Pairing of 27 active neutrons in the orbits above ⁹⁰Zr: quasi-spin bounds

Above a frozen core, the model keeps five levels (d5/2, s1/2, d3/2, g7/2, h11/2) at ε = 0, 1.2, 2, 2.2, 2.9 MeV, with room for 3, 1, 2, 4, 6 time-reversed pairs. Of the 27 neutrons, one in g7/2 stays unpaired (seniority 1), and its fixed energy 2.2 is left out. With p_j pairs in level j, and S₊ = Σ S_j₊ creating a pair in any state,
H = 2.4 p₂ + 4 p₃ + 4.4 p₄ + 5.8 p₅ − G S₊S₋, G = 0.5 MeV.
Bound the lowest energy E in this sector.

Bounds are rounded outwards (lower ones down, upper ones up), and the terms that go into them to the safe side. Gaps come from the printed numbers, unless stated otherwise.

Blocking leaves Ω = 3, 1, 2, 3, 6 places for 13 pairs. The levels are quasi-spins 3/2, 1/2, 1, 3/2, 3, with S_j₊S_j₋ = p_j(Ω_j − p_j + 1). The Fermi sea p = (3, 1, 2, 3, 4) gives E ≤ 46.8 − 0.5·(3·1 + 1·1 + 2·1 + 3·1 + 4·3) = 36.3. The total quasi-spin is ≤ 15/2, so its Casimir gives S₊S₋ ≤ 13·3 = 39 and E ≥ 46.8 − 0.5·39 = 27.3. The state φ that attains 39 fills each level to 13/15, and has energy (13/15)·58.4 − 19.5 ≤ 31.12.

Cauchy–Schwarz. Here the hole ordering S₊S₋ = S₋S₊ + 11 does better. With weights w = 0.133, 0.056, 0.138, 0.218, 0.455 of sum 1, S₋S₊ ≤ Σ S_j₋S_j₊/w_j, so H ≥ Σ f_j(p_j) − 5.5 with convex f_j:
f₁ = −(0.5/0.133)(p + 1)(3 − p), increments −3.76, 3.76, 11.28
f₂ = 2.4 p − (0.5/0.056)(p + 1)(1 − p), increments 11.33
f₃ = 4 p − (0.5/0.138)(p + 1)(2 − p), increments 4.00, 11.25
f₄ = 4.4 p − (0.5/0.218)(p + 1)(3 − p), increments 2.11, 6.69, 11.28
f₅ = 5.8 p − (0.5/0.455)(p + 1)(6 − p), increments 1.40, 3.60, 5.80, 8.00, 10.20, 12.39
The 13 smallest increments end at 11.28 (next: 11.33) and give p = (3, 0, 2, 3, 5), so E ≥ 0 − 8.929 + 8 + 13.2 + 22.406 − 5.5 ≥ 29.17.

Schur complement. The state φ draws 13 of 15 places without replacement, so its energy variance is (13·2/14)·[297.68/15 − (58.4/15)²] ≤ 8.705. Orthogonal to φ the quasi-spin is ≤ 13/2, so S₊S₋ ≤ 12·2 and H ≥ 46.8 − 0.5·24 = 34.8. With φ's energy rounded down, the lower root of (31.113 − E)(34.8 − E) = 8.705 gives E ≥ 29.47.

Two-level pieces. Write H as a sum of four pieces, each with one step of the spectrum and a share of G, so that E is at least the sum of their minima. With q pairs above level k, a piece is tridiagonal in q, for two quasi-spins that Perron–Frobenius makes maximal.
k | piece | quasi-spins | q | lowest ≥
1 | 2.4 q − 0.145 S₊S₋ | 3/2, 6 | 10 to 12 | 18.836
2 | 1.6 q − 0.125 S₊S₋ | 2, 11/2 | 9 to 11 | 10.030
3 | 0.4 q − 0.045 S₊S₋ | 3, 9/2 | 7 to 9 | 1.273
4 | 1.4 q − 0.185 S₊S₋ | 9/2, 3 | 4 to 6 | −0.264
Piece 1 has diagonal (19.215, 22.63, 26.625) and off-diagonal −0.145·(√66, √48). Shifted by −18.836, its pivots are 0.379, 0.133, 0.18 > 0.
Piece 2 has diagonal (10.525, 12.75, 15.475) and off-diagonal −0.125·(√80, √66). Shifted by −10.030, its pivots are 0.495, 0.195, 0.15 > 0.
Piece 3 has diagonal (1.585, 2.03, 2.655) and off-diagonal −0.045·(√96, √90). Shifted by −1.273, its pivots are 0.312, 0.134, 0.021 > 0.
Summing all four, E ≥ 29.875.

Barta. No off-diagonal element of H is positive, so E is at least the least local energy Hψ/ψ of any ψ > 0. With the amplitude Π x_j^p_j on each placement of the 13 pairs, Hψ/ψ = Σ 2ε_j p_j − G[13 + (Σ p_j/x_j)(Σ (Ω_j − p_j) x_j)]. For x = 1, 0.7994, 0.6633, 0.6296, 0.5117, the five lowest of the 14 fillings p and the highest are
(3, 1, 0, 3, 6): 50.4 − 0.5·(13 + 20.74149·1.3266) ≥ 30.1421
(3, 1, 2, 1, 6): 49.6 − 0.5·(13 + 20.5801·1.2592) ≥ 30.1427
(3, 0, 1, 3, 6): 52 − 0.5·(13 + 20.99817·1.4627) ≥ 30.1429
(1, 1, 2, 3, 6): 58.4 − 0.5·(13 + 21.75672·2) ≥ 30.1432
(3, 1, 2, 3, 4): 46.8 − 0.5·(13 + 19.84818·1.0234) ≥ 30.1436
(2, 1, 2, 3, 5): 52.6 − 0.5·(13 + 20.80245·1.5117) ≥ 30.3764
So E ≥ 30.1421.

The projected BCS state (S₁₊ + 0.79 S₂₊ + 0.65 S₃₊ + 0.62 S₄₊ + 0.5 S₅₊)¹³|blocked⟩/13! has a squared norm of about 0.00120, the t¹³ coefficient of (1 + t)³ (1 + 0.6241 t) (1 + 0.4225 t)² (1 + 0.3844 t)³ (1 + 0.25 t)⁶. It has ⟨p⟩ ≈ 2.85, 0.919, 1.76, 2.61, 4.86 and, from unrounded values, Σ 2ε_j⟨p_j⟩ ≤ 48.93575 and ⟨S₊S₋⟩ ≥ 37.50155, so E ≤ 48.93575 − 0.5·37.50155 ≤ 30.1850. Barta's least and greatest local energies Hψ/ψ for a converged ψ > 0 (14 components, 8 ms) give 30.1846 ≤ E ≤ 30.1847, with ⟨p⟩ ≈ 2.84, 0.918, 1.76, 2.61, 4.86. That upper bound is a gain of 6.1153 MeV on the sea, of which this projected state misses 0.0049%.

The column G = 0.5 gives the gap from each lower bound above to 30.1847, as a share of that gain. The other two use their own gains, and retuned, unrounded bounds.
method | G = 0.125 | G = 0.5 | G = 2 | time
Casimir | 241% | 47% | 11% | <1 ms
Cauchy–Schwarz | 4.7% | 17% | 12% | 20 ms
Schur | 280% | 12% | 0.17% | <1 ms
two-level pieces | 42% | 5.1% | 0.32% | 30 ms
Barta | 6.0% | 0.70% | 0.054% | 9 ms